Ground-state bootstrap of a chain of double wells

On the whole of ℝ³, with ħ = 1, H = ½(p_x² + p_y² + p_z²) + V and
  V = −(x² + y² + z²) + 0.5(x⁴ + y⁴ + z⁴) − 0.5(xy + yz).
Bound the ground energy E₀ on both sides.

Bounds, including derived ones, are rounded outwards (lower ones down, upper ones up). Widths, growth factors and percentages come from the printed numbers, and keep two significant digits.

Expanded, V = 0.5x⁴ + 0.5y⁴ + 0.5z⁴ − x² − 0.5xy − y² − 0.5yz − z². The ground state is invariant under (x, y, z) → (−x, −y, −z) and (x, z) → (z, x). The partial derivatives of V are
  V_x = 2x³ − 2x − 0.5y
  V_y = 2y³ − 0.5x − 2y − 0.5z
  V_z = 2z³ − 0.5y − 2z
Stationarity, ⟨[H, O]⟩ = 0, gives
  O = xp_x: ⟨p_x²⟩ = 2⟨x⁴⟩ − 2⟨x²⟩ − 0.5⟨xy⟩
  O = yp_y: ⟨p_y²⟩ = 2⟨y⁴⟩ − 0.5⟨xy⟩ − 2⟨y²⟩ − 0.5⟨yz⟩
  O = xp_y − yp_x: −2⟨x³y⟩ + 2⟨xy³⟩ − 0.5⟨x²⟩ − 0.5⟨xz⟩ + 0.5⟨y²⟩ = 0
  O = yp_z − zp_y: −2⟨y³z⟩ + 2⟨yz³⟩ + 0.5⟨xz⟩ − 0.5⟨y²⟩ + 0.5⟨z²⟩ = 0
So E₀ = ⟨ε⟩, with ε = 1.5x⁴ + 1.5y⁴ + 1.5z⁴ − 2x² − xy − 2y² − yz − 2z².

Every state has ⟨O†O⟩ ≥ 0, and the ground state also has ⟨O†[H, O]⟩ ≥ 0, as O cannot lower its energy. For O = ∂_x + W, with a polynomial W, these are ⟨P⟩ ≥ 0 and ⟨N⟩ ≥ 0, where
  P = xV_x + W² − W_x, N = ½V_xx − 2WV_x + 0.5|∇W|², and likewise in the other variables.

From below:
  O = ∂_x + 0.7x − 0.4y − 0.1z: P₁ = 2x⁴ − 1.51x² − 1.06xy − 0.14xz + 0.16y² + 0.08yz + 0.01z² − 0.7
  O = ∂_y − 0.4x + 0.8y − 0.4z: P₂ = 2y⁴ + 0.16x² − 1.14xy + 0.32xz − 1.36y² − 1.14yz + 0.16z² − 0.8
  O = ∂_z − 0.1x − 0.4y + 0.7z: P₃ = 2z⁴ + 0.01x² + 0.08xy − 0.14xz + 0.16y² − 1.06yz − 1.51z² − 0.7
  ε − 0.5P₁ − 0.5P₂ − 0.5P₃ = 0.5x⁴ + 0.5y⁴ + 0.5z⁴ − 1.33x² + 0.06xy − 0.02xz − 1.48y² + 0.06yz − 1.33z² + 1.1
This equals −2 + Σ vᵀGv, where the positive pivots of G's Gaussian elimination show that it is a sum of squares:
  v = (z², y², x², 1), G = [0.5, 0, 0, −0.687; 0, 0.5, 0, −0.769; 0, 0, 0.5, −0.687; −0.687, −0.769, −0.687, 3.1], pivots ≈ 0.50, 0.50, 0.50, 0.029
  v = (z, y, x), G = [0.044, 0.03, −0.01; 0.03, 0.058, 0.03; −0.01, 0.03, 0.044], pivots ≈ 0.044, 0.038, 0.0056
Hence E₀ ≥ −2.

From above:
  O = ∂_x + 2x − 0.1y: N₄ = −8x⁴ + 0.4x³y + 11x² + 1.6xy − 0.1y² + 1.005
  O = ∂_y − 0.1x + 1.6y − 0.1z: N₅ = 0.4xy³ − 6.4y⁴ + 0.4y³z − 0.1x² + 1.2xy − 0.2xz + 9.4y² + 1.2yz − 0.1z² + 0.29
  O = ∂_z − 0.1y + 2z: N₆ = 0.4yz³ − 8z⁴ − 0.1y² + 1.6yz + 11z² + 1.005
  −ε − 0.2N₄ − 0.3N₅ − 0.2N₆ = 0.1x⁴ − 0.08x³y − 0.12xy³ + 0.42y⁴ − 0.12y³z − 0.08yz³ + 0.1z⁴ − 0.17x² + 0.32xy + 0.06xz − 0.78y² + 0.32yz − 0.17z² − 0.489
This equals −1.24 + Σ vᵀGv:
  v = (z², yz, y², xy, x², 1), G = [0.1, −0.04, −0.02, 0, 0, −0.101; −0.04, 0.04, −0.06, 0, 0, 0.117; −0.02, −0.06, 0.42, −0.06, −0.02, −0.4205; 0, 0, −0.06, 0.04, −0.04, 0.117; 0, 0, −0.02, −0.04, 0.1, −0.101; −0.101, 0.117, −0.4205, 0.117, −0.101, 0.751], pivots ≈ 0.10, 0.024, 0.22, 0.024, 0.012, 0.031
  v = (z, y, x), G = [0.032, 0.043, 0.03; 0.043, 0.061, 0.043; 0.03, 0.043, 0.032], pivots ≈ 0.032, 0.0032, 0.0016
Hence E₀ ≤ 1.24.

Give weight 1 to x, y and z and weight 2 to each momentum. Both conditions, for all O up to a total weight, and stationarity, for products of two such O, form a semidefinite program in the moments. Its least and greatest ⟨H⟩ bound E₀, and its duals are checked exactly. The width between the bounds is relative to the zero-point energy, E₀ − min V ≈ 2.76.

constraints | free moments | lower | upper | width | seconds
⟨V⟩ with position moments only | 13 | −2.6831 | none | — | 0.03
weight 2, without ⟨O†[H, O]⟩ ≥ 0 | 12 | −1.67 | none | — | 0.04
weight 2 (13 operators) | 12 | −1.67 | 1.08 | 1.0 | 0.06
weight 3 (32 operators) | 32 | 0.0006 | 0.53 | 0.19 | 0.2
weight 4 (71 operators) | 65 | 0.0753 | 0.20 | 0.045 | 0.9
weight 5 (140 operators) | 129 | 0.076711 | 0.0792 | 9.0×10⁻⁴ | 7
weight 6 (259 operators) | 225 | 0.07673330 | 0.076752 | 6.8×10⁻⁶ | 86

Trial states give E₀ ≤ 0.21 (Hartree product) and E₀ ≤ 0.07673402 (24 oscillator states a variable). The bootstrap's upper bound passes the first at weight 4.

With constraints left out at weight 4, each bound's distance from the opposite end of the best interval, [0.07673330, 0.07673402], grows by the factor in brackets:

restriction | lower | upper
momenta appear in no product | −0.03 (×74) | 0.89 (×6.6)
no O above weight 2 mixes variables | 0.0677 (×6.3) | 0.24 (×1.3)
⟨O†O⟩ only without momenta | −0.77 (×590) | 0.59 (×4.2)
no O of weight 4 acts on x or z | 0.028 (×34) | 0.43 (×2.9)
no O of weight 4 acts on y | 0.044 (×23) | 0.30 (×1.8)

The same constraints bound other means. The further columns are uncertified.

mean of | certified at weight 4 | a loose optimum at weight 2, without ⟨O†[H, O]⟩ ≥ 0 | Hartree product state
x² | [0.65, 0.76] | 1.30 | 0.65
y² | [0.69, 0.88] | 1.45 | 0.69
xy | [0.23, 0.45] | 0.90 | 0.12
xz | [0.09, 0.31] | 0.66 | 0.088
x⁴ | [0.98, 1.20] | 1.70 | 0.95
p_x² | [0.53, 0.68] | 0.34 | 0.54

The covariance of x and y is in [0.23, 0.45], so they are correlated. O = 0.93x + y + 0.93z − 0.07x³ − 0.08x²y − 0.02x²z − 0.02xz² − 0.08yz² − 0.07z³ has zero mean, ⟨O[H, O]⟩ ≤ 1.0005 and ⟨O²⟩ ≥ 2.2016, so E₁ − E₀ ≤ 0.455 (diagonalization gives 0.366). A Gaussian with variances 0.5, 0.5 and 0.5 gives E₀ ≤ 0.375, above the best upper bound by 11% of the zero-point energy.